A rational local energy for a quartic-plus-sextic potential in three dimensions

(a) A particle in three dimensions has H = −∇² + V with V = r⁶/4 − 2r⁴ (ħ²/2m = 1). E₀ is its lowest energy with angular momentum ℓ = 2. Bound E₀ by Barta's inequality, with a polynomial factor in the positive function, and by a trial state.
(b) As in (a), with ℓ = 3.

Bounds are rounded outwards (lower ones down, upper ones up). Gaps and percentages come from the rounded numbers as printed.

(a) Writing ψ = r²Yf(r), with Y a spherical harmonic, makes f a radial function in 7 dimensions, with ∇²f = f″ + 6f′/r and weight r⁶.

If f > 0 and U = Hf/f, the energy of any gf is ∫f²(g′² + Ug²) with the same weight, so E₀ ≥ inf U.

Take f = φ = e^(−r²/2). Then
  f′/φ = −r
  ∇²f/φ = r² − 7
  U = r⁶/4 − 2r⁴ − r² + 7
  U + 18 = r⁶/4 − 2r⁴ − r² + 25 = (1/4)r²(r² − 6)² + (r² − 5)² ≥ 0
so E₀ ≥ −18.

Take f = (1 − r² + 3r⁴/8)φ with φ = e^(−3r²/4). It is positive, as 3r⁴/8 − r² + 1 = (1/4)(r² − 2)² + r⁴/8. Then
  f′/φ = −9r⁵/16 + 3r³ − 7r/2
  ∇²f/φ = 27r⁶/32 − 171r⁴/16 + 129r²/4 − 49/2
  U = (3r¹⁰/32 − r⁸ + 45r⁶/32 + 139r⁴/16 − 129r²/4 + 49/2)/(1 − r² + 3r⁴/8)
  (3r⁴ − 8r² + 8)(U + 117/8) = 3r¹⁰/4 − 8r⁸ + 45r⁶/4 + 907r⁴/8 − 375r² + 313 = (r² − 11/6)²[(3/4)r²(r² − 11/2)² + 3(r² − 797/144)² + 2903/6912] + (1/8)(r² − 653/144)² + 821/6144 ≥ 0
so E₀ ≥ −117/8 > −14.63.

Upper bound. The mean energy of any trial state is at least E₀. Take f = φ = r¹¹ e^(−3r²/2), so that f′/φ = 11/r − 3r. Averaging over the normalized φ², ⟨rⁿ⁺²⟩/⟨rⁿ⟩ = (n + 29)/6, so ⟨1/r²⟩ = 2/9, ⟨r²⟩ = 29/6, ⟨r⁴⟩ = 899/36 and ⟨r⁶⟩ = 9889/72. Then
  kinetic = ⟨9r² − 66 + 121/r²⟩ = 87/2 − 66 + 242/9 = 79/18
  potential = ⟨r⁶/4 − 2r⁴⟩ = 9889/288 − 899/18 = −4495/288
and E₀ ≤ 79/18 − 4495/288 = −359/32 < −11.21.

So −14.63 ≤ E₀ ≤ −11.21, a gap of 46% of the height above the bottom of the well (7.46). Numerically (uncertified) E₀ ≈ −11.503. On the same scale the lower bounds −18.00 and −14.63 miss it by 87% and 42%, and the upper by 3.9%.

(b) Writing ψ = r³Yf(r), with Y a spherical harmonic, makes f a radial function in 9 dimensions, with ∇²f = f″ + 8f′/r and weight r⁸.

Take f = φ = e^(−r²/2). Then
  f′/φ = −r
  ∇²f/φ = r² − 9
  U = r⁶/4 − 2r⁴ − r² + 9
  U + 16 = r⁶/4 − 2r⁴ − r² + 25 = (1/4)r²(r² − 6)² + (r² − 5)² ≥ 0
so E₀ ≥ −16.

Take f = (1 − r² + 3r⁴/8)φ with φ = e^(−7r²/8). It is positive, as 3r⁴/8 − r² + 1 = (1/4)(r² − 2)² + r⁴/8. Then
  f′/φ = −21r⁵/32 + 13r³/4 − 15r/4
  ∇²f/φ = 147r⁶/128 − 455r⁴/32 + 677r²/16 − 135/4
  U = (3r¹⁰/32 − r⁸ + 141r⁶/128 + 391r⁴/32 − 677r²/16 + 135/4)/(1 − r² + 3r⁴/8)
  (3r⁴ − 8r² + 8)(U + 27/2) = 3r¹⁰/4 − 8r⁸ + 141r⁶/16 + 553r⁴/4 − 893r²/2 + 378 = (r² − 17/3)²[(3/4)r²(r² − 7/4)² + (25/8)(r² − 457/240)² + 101/6144] + 2(r² − 5/2)² + 217r²/432 + 731/648 ≥ 0
so E₀ ≥ −27/2 = −13.5.

Upper bound. Take f = φ = r¹³ e^(−7r²/4), so that f′/φ = 13/r − 7r/2. Averaging over the normalized φ², ⟨rⁿ⁺²⟩/⟨rⁿ⟩ = (n + 35)/7, so ⟨1/r²⟩ = 7/33, ⟨r²⟩ = 5, ⟨r⁴⟩ = 185/7 and ⟨r⁶⟩ = 7215/49. Then
  kinetic = ⟨49r²/4 − 91 + 169/r²⟩ = 245/4 − 91 + 1183/33 = 805/132
  potential = ⟨r⁶/4 − 2r⁴⟩ = 7215/196 − 370/7 = −3145/196
and E₀ ≤ 805/132 − 3145/196 = −16085/1617 < −9.94.

So −13.50 ≤ E₀ ≤ −9.94, a gap of 41% of the height above the bottom of the well (8.76). Numerically (uncertified) E₀ ≈ −10.199. On the same scale the lower bounds −16.00 and −13.50 miss it by 66% and 38%, and the upper by 3.0%.